Density-matrix bounds for NSeN as the N1–Se bond stretches, (8e, 7o)

The model geometry is linear, with these bond lengths in Å: each N–Se 1.61. From there N1–Se is set to r = 1.4, 1.61, 1.9, 2.3, 2.7, 3.2 and 4 Å, the pieces moving rigidly. At each point H is the Coulomb Hamiltonian of 8 electrons in the 7 natural orbitals of a ¹A₁ CASSCF/cc-pVDZ solution, with 20 inner orbitals (11 a₁, 1 a₂, 4 b₁, 4 b₂) kept full. This finite model is defined by its integrals in double precision, and its lower bounds say nothing about the continuum.

Orbitals at 1.61 Å (C2v labels; main atomic weights):
1 (a₁): mainly s (σ); N 2s 50%, Se 4s 29%
2 (a₁): σ(N–Se); N 2p 75%, Se 4p 16%
3 (b₁), 4 (b₂): nonbonding π; N 2p 97%
5 (b₁), 6 (b₂): π*(N–Se); N 2p 63%, Se 4p 36%
7 (a₁): σ*(N–Se); N 2p 67%, Se 4s 27%

E(r) is H's lowest singlet eigenvalue, in millihartree (mEh) from −2508.375 hartree. The correlation energy will mean its depth below the restricted Hartree–Fock solution of H that is reached from Φ, the closed-shell determinant of these orbitals with most weight in that state. How do the lower bounds hold up along this path, and do MP2 or coupled cluster fall below them?

Energy bounds are rounded outwards (lower ones down, upper ones up), and MP2, CCSD and CCSD(T) energies towards E. The bounds' gaps, and the percentages that follow, come from the printed numbers, and are rounded up where marked ≤.

⟨H⟩ is linear in the one- and two-electron density matrices (the moments), so its minimum under conditions that every state obeys is a lower bound, here certified in interval arithmetic. The minimizing moments are called the optimum. With annihilators a, occupations n = a†a and their total N, ⟨B†B⟩ ≥ 0 for any linear combination B of monomials aa (D), a†a† (Q) or a†a (G). For aaa (T1) or a†aa (T2), the three-electron terms cancel in ⟨B†B + BB†⟩ ≥ 0. The moments are spin-invariant, and obey the sum rules ⟨X(N − 8)⟩ = ⟨XS_z⟩ = 0 for X = 1 or a†a.

Full CI gives the trial state Ψ (¹A₁), which is numerically exact, so the gaps below are the lower bounds' own slack.
r | natural occupations | weight of Φ | correlation energy | E ≤
1.4 Å | 1.99 1.94 1.91 1.91 0.09 0.09 0.07 | 0.89 | 161 | −129.972
1.61 Å | 1.99 1.92 1.88 1.88 0.12 0.12 0.09 | 0.85 | 200 | −203.146
1.9 Å | 1.99 1.89 1.82 1.82 0.18 0.18 0.12 | 0.79 | 225 | −173.55
2.3 Å | 1.99 1.74 1.61 1.61 0.38 0.38 0.28 | 0.60 | 211 | −107.19
2.7 Å | 2.00 1.21 1.14 1.14 0.86 0.86 0.79 | 0.15 | 262 | −92.550
3.2 Å | 2.00 1.08 1.05 1.05 0.95 0.95 0.92 | 0.08 | 293 | −94.244
4 Å | 2.00 1.02 1.01 1.01 0.99 0.99 0.98 | 0.07 | 316 | −94.437

Lower bounds, with each gap as a share of the correlation energy:
r | DQ | DQG | DQG+T1 | DQG+T1+T2
1.4 Å | −1153 (635%) | −139.09 (5.7%) | −137.29 (4.5%) | −131.070 (0.68%)
1.61 Å | −1488 (642%) | −216.03 (6.4%) | −213.74 (5.3%) | −204.703 (0.78%)
1.9 Å | −1704 (680%) | −191.35 (7.9%) | −188.14 (6.5%) | −176.58 (1.3%)
2.3 Å | −1989 (892%) | −129.2 (10%) | −122.69 (7.3%) | −112.05 (2.3%)
2.7 Å | −2323 (851%) | −98.96 (2.4%) | −94.487 (0.74%) | −93.207 (0.25%)
3.2 Å | −2441 (801%) | −95.580 (0.46%) | −94.378 (0.046%) | −94.275 (0.011%)
4 Å | −2565 (782%) | −94.528 (0.029%) | −94.444 (0.0022%) | −94.439 (≤ 0.00064%)
mean seconds | 0.06 | 0.1 | 0.2 | 0.8

Next is the DQG optimum, uncertified. An eigenvalue is the least value of a condition's mean square over B with coefficients of norm 1 (– if above −10⁻⁵).
r | DQG gap | largest difference from Ψ's occupations | T1 eigenvalue | T2 eigenvalue | gap closed by T1
1.4 Å | 9.118 | 0.013 | −0.0075 | −0.010 | 20%
1.61 Å | 12.884 | 0.018 | −0.011 | −0.016 | 18%
1.9 Å | 17.80 | 0.026 | −0.015 | −0.025 | 18%
2.3 Å | 22.01 | 0.042 | −0.035 | −0.057 | 30%
2.7 Å | 6.41 | 0.11 | −0.084 | −0.13 | 70%
3.2 Å | 1.336 | 0.050 | −0.076 | −0.13 | 90%
4 Å | 0.091 | 0.013 | −0.064 | −0.12 | 92%

At 1.61 Å, Ψ has the leading weights |2222000⟩ 0.852, |2211110⟩ 0.027, |2202200⟩ 0.023 (digits are occupations of that point's natural orbitals, in order). The DQG optimum violates T1, for example on orbitals 1 [mainly s (σ)], 3 [nonbonding π] and 5 [π*(N–Se)]. Take B₁ = a₅↑a₁↓a₁↑ and B₂ = a₅↑a₃↓a₃↑ (braces are anticommutators).
rounded mean of | Ψ | DQG
{B₁†, B₁} = n₁↑n₁↓n₅↑ + (1−n₁↑)(1−n₁↓)(1−n₅↑) = 1 − n₁↑ − n₁↓ − n₅↑ + n₁↑n₁↓ + n₁↑n₅↑ + n₁↓n₅↑ | 0.0617 | 0.0651
{B₂†, B₂} = n₃↑n₃↓n₅↑ + (1−n₃↑)(1−n₃↓)(1−n₅↑) | 0.0028 | −0.0004
{B₁†, B₂} = [n₅↑ + (1−n₅↑)]a†₁↑a†₁↓a₃↓a₃↑ = a†₁↑a†₁↓a₃↓a₃↑ | 0.0079 | 0.0124
The last column's −0.0004 for B₂ is already impossible, and the cross term makes it worse. For B = B₁ − 4B₂, ⟨B†B + BB†⟩ = 0.0651 − 16×0.0004 − 8×0.0124 = −0.0405, against 0.0433 in Ψ. Alone, this 2×2 block gives E ≥ −215.97, closing 0.5% of the gap.

That optimum also violates T2, for example on orbitals 1 [mainly s (σ)], 3 [nonbonding π] and 6 [π*(N–Se)]. Take B₁ = a†₃↓a₆↓a₁↑ and B₂ = a†₃↑a₆↑a₁↑.
rounded mean of | Ψ | DQG
{B₁†, B₁} = n₁↑(1−n₃↓)n₆↓ + (1−n₁↑)n₃↓(1−n₆↓) = n₃↓ − n₁↑n₃↓ + n₁↑n₆↓ − n₃↓n₆↓ | 0.0162 | 0.0074
{B₂†, B₂} = n₁↑(1−n₃↑)n₆↑ + (1−n₁↑)n₃↑(1−n₆↑) | 0.0165 | 0.0066
{B₁†, B₂} = −[n₁↑ + (1−n₁↑)]a†₃↑a†₆↓a₆↑a₃↓ = −a†₃↑a†₆↓a₆↑a₃↓ | −0.0045 | −0.0091
In the last column the cross term's size exceeds the Cauchy–Schwarz limit √(0.0074×0.0066) = 0.0070. For B = B₁ + B₂, ⟨B†B + BB†⟩ = 0.0074 + 0.0066 − 2×0.0091 = −0.0042, against 0.0237 in Ψ. Alone, this 2×2 block gives E ≥ −216.01, closing 0.2% of the gap.

At 2.3 Å, where the DQG gap is largest in mEh, Ψ has the leading weights |2222000⟩ 0.596, |2202200⟩ 0.059, |2220020⟩ 0.059. The DQG optimum violates T2, for example on orbitals 2 [σ(N–Se)] and 3, 4 [mixed π]. For B = a†₂↓a₄↑a₃↑, {B†, B} = (1−n₂↓)n₃↑n₄↑ + n₂↓(1−n₃↑)(1−n₄↑) = n₂↓ − n₂↓n₃↑ − n₂↓n₄↑ + n₃↑n₄↑ has the mean 0.036 in Ψ, but −0.026 in that optimum. Alone, this inequality gives E ≥ −128.9, closing 1.4% of the gap.

That optimum also violates T1, for example on orbitals 2 [σ(N–Se)], 4 [mixed π], 5, 6 [π*(N–Se)] and 7 [σ*(N1–Se)]. Take B₁ = a₇↓a₅↑a₄↑ and B₂ = a₆↑a₅↑a₂↓.
rounded mean of | Ψ | DQG
{B₁†, B₁} = n₄↑n₅↑n₇↓ + (1−n₄↑)(1−n₅↑)(1−n₇↓) = 1 − n₄↑ − n₅↑ − n₇↓ + n₄↑n₅↑ + n₄↑n₇↓ + n₅↑n₇↓ | 0.131 | 0.165
{B₂†, B₂} = n₂↓n₅↑n₆↑ + (1−n₂↓)(1−n₅↑)(1−n₆↑) | 0.053 | 0.006
{B₁†, B₂} = [n₅↑ + (1−n₅↑)]a†₄↑a†₇↓a₆↑a₂↓ = a†₄↑a†₇↓a₆↑a₂↓ | −0.018 | −0.052
In the last column the cross term's size exceeds the Cauchy–Schwarz limit √(0.165×0.006) = 0.031. For B = B₁ + 3B₂, ⟨B†B + BB†⟩ = 0.165 + 9×0.006 − 6×0.052 = −0.093, against 0.500 in Ψ. Alone, this 2×2 block gains next to nothing.

At 4 Å, Ψ has the leading weights |2211110⟩ 0.086, |2112101⟩ 0.084, |2121011⟩ 0.084. The DQG optimum violates T1, for example on orbitals 3, 4 [mixed π] and 5 [π*(N–Se)]. Take B₁ = a₅↓a₅↑a₄↑ and B₂ = a₄↑a₃↓a₃↑.
rounded mean of | Ψ | DQG
{B₁†, B₁} = n₄↑n₅↑n₅↓ + (1−n₄↑)(1−n₅↑)(1−n₅↓) = 1 − n₄↑ − n₅↑ − n₅↓ + n₄↑n₅↑ + n₄↑n₅↓ + n₅↑n₅↓ | 0.333 | 0.500
{B₂†, B₂} = n₃↑n₃↓n₄↑ + (1−n₃↑)(1−n₃↓)(1−n₄↑) | 0.334 | 0.126
{B₁†, B₂} = [n₄↑ + (1−n₄↑)]a†₅↑a†₅↓a₃↓a₃↑ = a†₅↑a†₅↓a₃↓a₃↑ | −0.333 | −0.313
In the last column the cross term's size exceeds the Cauchy–Schwarz limit √(0.500×0.126) = 0.251. For B = B₁ + 2B₂, ⟨B†B + BB†⟩ = 0.500 + 4×0.126 − 4×0.313 = −0.248, against 0.337 in Ψ. Alone, this 2×2 block gives E ≥ −94.526, closing 2.2% of the gap.

MP2, CCSD (iterated from the CISD amplitudes) and CCSD(T) are floating-point values for the same H, on the restricted Hartree–Fock solution that Φ relaxes to. A value below a lower bound is marked with the first rung that shows it. Unmarked values lie above E.
r | HOMO–LUMO gap (hartree) | MP2 | CCSD | CCSD(T)
1.4 Å | 0.56 | −160.0 < DQG | −123.7 | −126.0
1.61 Å | 0.48 | −272.7 < DQG | −192.8 | −195.7
1.9 Å | 0.39 | −156.0 | −161.5 | −171.60
2.3 Å | 0.28 | −27.3 | −84.2 | −94.3
2.7 Å | 0.19 | 30.0 | −48.5 | −50.8
3.2 Å | 0.15 | 21.8 | −47.9 | −48.4
4 Å | 0.11 | −28.0 | −48.4 | −48.5
MP2 is below this H's exact energy at 1.4 Å and 1.61 Å, at 1.61 Å by at least −204.703 − (−272.7) = 67.997 mEh (34% of the correlation energy).

One point's lower bound and another's upper bound enclose E(4 Å) − E(1.61 Å), which the trial energies put at 108.709.
conditions | at least | at most | width over that
DQG | −94.528 − (−203.146) = 108.618 | −94.437 − (−216.03) = 121.593 | 12%
DQG+T1 | −94.444 − (−203.146) = 108.702 | −94.437 − (−213.74) = 119.303 | 9.8%
DQG+T1+T2 | −94.439 − (−203.146) = 108.707 | −94.437 − (−204.703) = 110.266 | 1.4%
DQG proves that 1.61 Å is the lowest of these points in this orbital space, whereas DQ cannot rule out 1.4 Å, 1.9 Å, 2.3 Å, 2.7 Å, 3.2 Å or 4 Å.